Ising model on the Cairo pentagonal lattice: how to share the energy among clusters

The infinite Cairo pentagonal lattice has sites (0,0), (4,4) of type A and (1,−3), (−3,−1), (3,1), (−1,3) of type B, repeated with periods (8,0) and (0,8), with metric R² = x² + y². Each site has a spin σ = ±1, and H = Σ J σᵢσⱼ − Σ h σᵢ, counting each pair once, with couplings labelled by symmetry class.

class | R² | example | pairs per site
1 | 8 | (5,−1) to (3,1), B–B | 1/3
2 | 10 | (0,0) to (3,1), A–B | 4/3
4 | 26 | (0,0) to (1,5), A–B | 4/3

Bound the ground-state energy per site, E₀, for (J₁, J₂, J₄, h) = (10, 1, −6, 4), (6, −6, 4, 5) and (12, 9, 2, 6).

With spatial averages M = ⟨σ⟩ and C = ⟨σᵢσⱼ⟩, the energy per site is E = (1/3)J₁C₁ + (4/3)J₂C₂ + (4/3)J₄C₄ − (1/3)hM_A − (2/3)hM_B. If a cluster's energy ε averages to E over its symmetry images, then E₀ ≥ min ε. Equal shares divide each coefficient by the number of such terms in the cluster. Optimized shares, from a linear program, move weight between terms that are congruent under the lattice's symmetries. Consistent marginals also allow differences of congruent products that are not in H, which average to zero too. Every bound is checked exactly on all states. The clusters need not be nested, and a site's letter also stands for its value.

sites | cluster | terms in M_A, M_B, C₁, C₂, C₄ | states up to symmetry
4 | a (0,0), b (−1,3), c (4,4), d (1,5) | 2, 2, 1, 2, 2 | 10
6 | a (4,−4), b (5,−1), c (0,0), d (8,0), e (3,1), f (4,4) | 4, 2, 1, 4, 4 | 24
8 | a (4,−4), b (1,−3), c (5,−1), d (0,0), e (8,0), f (3,1), g (7,3), k (4,4) | 4, 4, 1, 8, 4 | 84
10 | a (7,−5), b (4,−4), c (9,−3), d (5,−1), e (0,0), f (8,0), g (3,1), k (−1,3), l (4,4), m (1,5) | 4, 6, 3, 8, 8 | 288
12 | a (−1,−5), b (7,−5), c (4,−4), d (9,−3), e (5,−1), f (0,0), g (8,0), k (3,1), l (−1,3), m (4,4), o (1,5), p (9,5) | 4, 8, 3, 8, 12 | 1104

The 6-site cluster can be checked by hand. The table below lists its states up to symmetry, with their sums of the terms in M_A, M_B, C₁, C₂, C₄, and their energies.
For (10, 1, −6, 4), equal shares for (M_A, M_B, C₁, C₂, C₄) are (−1/3, −4/3, 10/3, 1/3, −2), which gives ε₁ ≥ −38/3. Adding −(ac + df) + (ad + cf), which averages to 0, gives ε₁′ ≥ −26/3.
For (6, −6, 4, 5), equal shares are (−5/12, −5/3, 2, −2, 4/3), which gives ε₂ ≥ −46/3. Adding −(35/24)(ac + df) + (35/24)(ad + cf), which averages to 0, gives ε₂′ ≥ −19/2.
For (12, 9, 2, 6), equal shares are (−1/2, −2, 4, 3, 2/3), which gives ε₃ ≥ −40/3. Adding −(1/6)(ac + df) + (1/6)(ad + cf), which averages to 0, gives ε₃′ ≥ −38/3.

abcdef | sums of its terms | 3ε₁ | 3ε₁′ | 12ε₂ | 6ε₂′ | 6ε₃ | 3ε₃′
++++++ | 4, 2, 1, 4, 4 | −22 | −22 | −68 | −34 | 76 | 38
+++++− | 2, 2, 1, 2, 2 | −10 | −10 | −42 | −21 | 38 | 19
++++−+ | 4, 0, −1, 0, 0 | −14 | −14 | −44 | −22 | −36 | −18
++++−− | 2, 0, −1, 2, −2 | 2 | 2 | −114 | −57 | −2 | −1
+++−+− | 0, 2, 1, 0, 0 | 2 | −10 | −16 | −43 | 0 | −2
+++−−+ | 2, 0, −1, −2, 2 | −26 | −26 | 46 | 23 | −58 | −29
+++−−− | 0, 0, −1, 0, 0 | −10 | −22 | −24 | −47 | −24 | −14
++−++− | 0, 2, 1, 0, 0 | 2 | 14 | −16 | 27 | 0 | 2
++−+−− | 0, 0, −1, 4, −4 | 18 | 30 | −184 | −57 | 32 | 18
++−−++ | 0, 2, 1, 0, 0 | 2 | 2 | −16 | −8 | 0 | 0
++−−+− | −2, 2, 1, −2, −2 | 14 | 14 | 10 | 5 | −38 | −19
++−−−+ | 0, 0, −1, 0, 0 | −10 | −10 | −24 | −12 | −24 | −12
++−−−− | −2, 0, −1, 2, −2 | 6 | 6 | −94 | −47 | 10 | 5
+−++−+ | 4, −2, 1, −4, −4 | 34 | 34 | 76 | 38 | −52 | −26
+−++−− | 2, −2, 1, −2, −2 | 26 | 26 | 70 | 35 | −2 | −1
+−+−−− | 0, −2, 1, 0, 0 | 18 | 6 | 64 | −3 | 48 | 22
+−−++− | 0, 0, −1, −4, 4 | −38 | −26 | 136 | 103 | −80 | −38
+−−+−− | 0, −2, 1, 0, 0 | 18 | 30 | 64 | 67 | 48 | 26
+−−−+− | −2, 0, −1, −2, 2 | −22 | −22 | 66 | 33 | −46 | −23
+−−−−+ | 0, −2, 1, 0, 0 | 18 | 18 | 64 | 32 | 48 | 24
+−−−−− | −2, −2, 1, 2, 2 | 10 | 10 | 58 | 29 | 98 | 49
−+−−+− | −4, 2, 1, −4, −4 | 26 | 26 | 36 | 18 | −76 | −38
−+−−−− | −4, 0, −1, 0, 0 | −6 | −6 | −4 | −2 | −12 | −6
−−−−−− | −4, −2, 1, 4, 4 | 2 | 2 | 52 | 26 | 148 | 74

For (10, 1, −6, 4), take σ = −1 only at (1,−3), (5,−1), (−5,1), (−1,3), (4,4), with periods (8,8), (8,−8) (12-site cell). Its moments (M_A, M_B, C₁, C₂, C₄) are (1/2, 0, −1, −1/2, 1/2), so E₀ ≤ −26/3. The table gives a lowest state of each cluster under equal shares, and its lower bounds. Gaps, in brackets, are relative to the ordering energy (a uniformly random configuration’s energy minus this one’s), 26/3. An entry “same” repeats the bound to its left.

sites | lowest state | equal | optimized | marginals
4 | +−−+ | −38/3 (46%) | same | same
6 | +−−++− | −38/3 (46%) | same | −26/3
8 | ++−−+++− | −40/3 (54%) | −98/9 (26%) | −26/3
10 | +++−+++−−+ | −9 (3.8%) | −26/3 | same
12 | +++−−+++−−++ | −28/3 (7.7%) | −26/3 | same

So E₀ = −26/3. On 8 sites equal shares pick ++−−+++−, which, averaged over the cluster's symmetries, gives ⟨ac⟩ = −1 but ⟨ab⟩ = 0, although these are congruent. On 6 sites optimized shares still allow +−−++−, which gives ⟨ad⟩ = 1 but ⟨ac⟩ = −1.

For (6, −6, 4, 5), take σ = −1 only at (1,−3), (−3,−1), (0,0), (3,1), (−1,3), with periods (8,8), (8,−8) (12-site cell). Its moments are (1/2, 0, −1, 1/2, −1/2), so E₀ ≤ −19/2. Gaps, in brackets, are relative to the ordering energy, 19/2.

sites | lowest state | equal | optimized | marginals
4 | ++−− | −46/3 (61%) | same | same
6 | ++−+−− | −46/3 (61%) | same | −19/2
8 | +++−+−+− | −13 (37%) | −19/2 | same
10 | ++++++−+−− | −179/18 (4.7%) | −19/2 | same
12 | +++++−+−−++− | −91/9 (6.4%) | −19/2 | same

So E₀ = −19/2.

For (12, 9, 2, 6), take σ = −1 on type A and σ = +1 on type B. Its moments are (−1, 1, 1, −1, −1), so E₀ ≤ −38/3. Gaps, in brackets, are relative to the ordering energy, 38/3. Optimized shares gain nothing over equal ones on these clusters.

sites | lowest state | equal | marginals
4 | +−−+ | −40/3 (5.3%) | same
6 | +−−++− | −40/3 (5.3%) | −38/3
8 | −++−−++− | −38/3 | same
10 | +−++−−++−+ | −38/3 | same
12 | ++−++−−++−++ | −38/3 | same

So E₀ = −38/3.

The linear programs for the two largest clusters took 0.1 s on 10 sites and 0.4 s on 12 sites.